Effective mass along ∇z from the ground state's density, in an orthorhombic lattice with space group Pca2₁

In the infinite continuum, H = −∇² + (∇²√ρ)/√ρ has ground state √ρ, where

ρ = 1 − 0.2 C₁ − 0.5 C₂ − 0.5 C₃ − 0.35 C₄
C₁ = cos y
C₂ = sin x sin y
C₃ = cos x sin y cos z
C₄ = sin 2x sin z

The coordinates are the phases of the reciprocal basis vectors, in which ∇² = ∂x² + 1.5∂y² + 2∂z². For small k along ∇z the lowest band is φ|k|². Bound φ = m/m*, which is also a mean-field condensate's superfluid fraction at this density.

Bounds are rounded outwards (lower ones down, upper ones up). Percentages come from the printed numbers.

For periodic u, the state √ρ exp(iκ(z + u)) has energy κ²J, where J = ⟨ρ|∇(z + u)|²⟩ is a mean over the cell. The best u is exact to order κ², so φ = min J/2. Subdividing the cell proves 0.11 ≤ ρ ≤ 1.89, so φ ≥ 0.11. By Cauchy–Schwarz, any conserved current also gives a lower bound. A uniform one gives φ ≥ 1/⟨1/ρ⟩ ≥ 0.80, and straight streamlines (Leggett) the mean of each line's harmonic mean, φ ≥ 0.92. At fixed z, ρ averages to 1, so no u(z) improves on φ ≤ 1.

Any u has a residual r = ∇·ρ∇(z + u), and correcting it would lower J by exactly ⟨r (−∇·ρ∇)⁻¹ r⟩. Replacing ρ there by its extremes puts the minimum between J − R/0.11 and J − R/1.89, where R = ⟨r (−∇²)⁻¹ r⟩. These 17 waves are needed, with −∇²f = tf:

wave | t | mean square
f₁ = cos x sin y sin z | 4.5 | 1/8
f₂ = sin 2x cos z | 6 | 1/4
f₃ = sin x sin y | 2.5 | 1/4
f₄ = cos x sin y cos z | 4.5 | 1/8
f₅ = sin 2x sin z | 6 | 1/4
f₆ = sin 2x cos y cos z | 7.5 | 1/8
f₇ = sin 2z | 8 | 1/2
f₈ = cos x sin 2y sin z | 9 | 1/8
f₉ = sin 3x sin y | 10.5 | 1/4
f₁₀ = sin x sin y cos 2z | 10.5 | 1/8
f₁₁ = sin 2x cos 2y sin z | 12 | 1/8
f₁₂ = cos 2x sin 2z | 12 | 1/4
f₁₃ = cos 3x sin y cos z | 12.5 | 1/8
f₁₄ = cos 2y sin 2z | 14 | 1/4
f₁₅ = cos 2x cos 2y sin 2z | 18 | 1/8
f₁₆ = sin 3x sin y cos 2z | 18.5 | 1/8
f₁₇ = cos 4x sin 2z | 24 | 1/4

∇z·∇C₁ = 0, ∇z·∇C₂ = 0, ∇z·∇C₃ = −2 f₁ and ∇z·∇C₄ = 2 f₂. So u = 0 has r = f₁ − 0.7 f₂ and R = 1²×(1/8)/4.5 + 0.7²×(1/4)/6 ≈ 0.04819, giving 0.780 ≤ φ ≤ 0.988, which gains nothing from below. Next vary u in f₁ and f₂.

−∇·(C₁∇f₁) = 3 f₈
−∇·(C₂∇f₁) = f₅ − (7/4) f₁₁
−∇·(C₃∇f₁) = (1/2) f₇ + (3/4) f₁₂ − (7/8) f₁₄ − (9/8) f₁₅
−∇·(C₄∇f₁) = (1/8) f₃ + (9/8) f₉ − (9/8) f₁₀ − (17/8) f₁₆
−∇·(C₁∇f₂) = 6 f₆
−∇·(C₂∇f₂) = 2 f₄ − 4 f₁₃
−∇·(C₃∇f₂) = (1/2) f₃ + (3/2) f₉ + (3/2) f₁₀ + (5/2) f₁₆
−∇·(C₄∇f₂) = f₇ − 3 f₁₇

With coefficients c₁ and c₂, J = 2 − 0.25 c₁ + 0.35 c₂ + 0.5625 c₁² + 1.5 c₂². Near its minimum, u = 0.22 f₁ − 0.12 f₂ has J ≈ 1.9518 and
r = 0.01 f₁ + 0.02 f₂ − 0.020375 f₃ − 0.12 f₄ + 0.11 f₅ − 0.144 f₆ + 0.013 f₇ + 0.132 f₈ − 0.003375 f₉ − 0.176625 f₁₀ − 0.1925 f₁₁ + 0.0825 f₁₂ + 0.24 f₁₃ − 0.09625 f₁₄ − 0.12375 f₁₅ − 0.313625 f₁₆ + 0.126 f₁₇.
Then R ≈ 0.00414 (its largest parts being 16% from f₁₆, 14% from f₁₃ and 12% from f₅), so 0.957 ≤ φ ≤ 0.975. The best u has the symmetry of ∇z·∇ρ, and all such waves up to a cutoff give:

symmetrized waves in u | J/2 ≤ | φ ≥ | φ ≤ | width/(1 − φ) | time
9 with t ≤ 6 | 0.976 | 0.960 | 0.975 | 56% | 6 ms
22 with t ≤ 10.5 | 0.975 | 0.963 | 0.975 | 45% | 1 ms
50 with t ≤ 18.5 | 0.9737 | 0.9713 | 0.9735 | 8.2% | 1 ms
115 with t ≤ 33 | 0.97333 | 0.97278 | 0.97330 | 1.9% | 6 ms
255 with t ≤ 56.5 | 0.973251 | 0.973172 | 0.973247 | 0.28% | 10 ms
435 with t ≤ 80.5 | 0.973240 | 0.973220 | 0.973239 | 0.071% | 30 ms

So 1.027496 ≤ m*/m ≤ 1.027517. Second order in ρ − 1 gives 1 − 0.04819/2, which is provably too high, by about 10% of 1 − φ. Along ∇x, φ lies in [0.9412, 0.9413], so that direction is heavier. Along ∇y, φ lies in [0.9258, 0.9259], so that direction is heavier.

Changing the modulation gives:

ρ | second order | certified φ
1 − 0.1 C₁ − 0.25 C₂ − 0.25 C₃ − 0.175 C₄ | 0.9940 | [0.9938, 0.9939]
1 − 0.5 C₂ − 0.5 C₃ − 0.35 C₄ | 0.9759 | [0.9736, 0.9737]
1 − 0.2 C₁ − 0.5 C₃ − 0.35 C₄ | 0.9759 | [0.9746, 0.9747]
1 − 0.2 C₁ − 0.5 C₂ − 0.35 C₄ | 0.9898 | [0.9888, 0.9889]
1 − 0.2 C₁ − 0.5 C₂ − 0.5 C₃ | 0.9861 | [0.9850, 0.9851]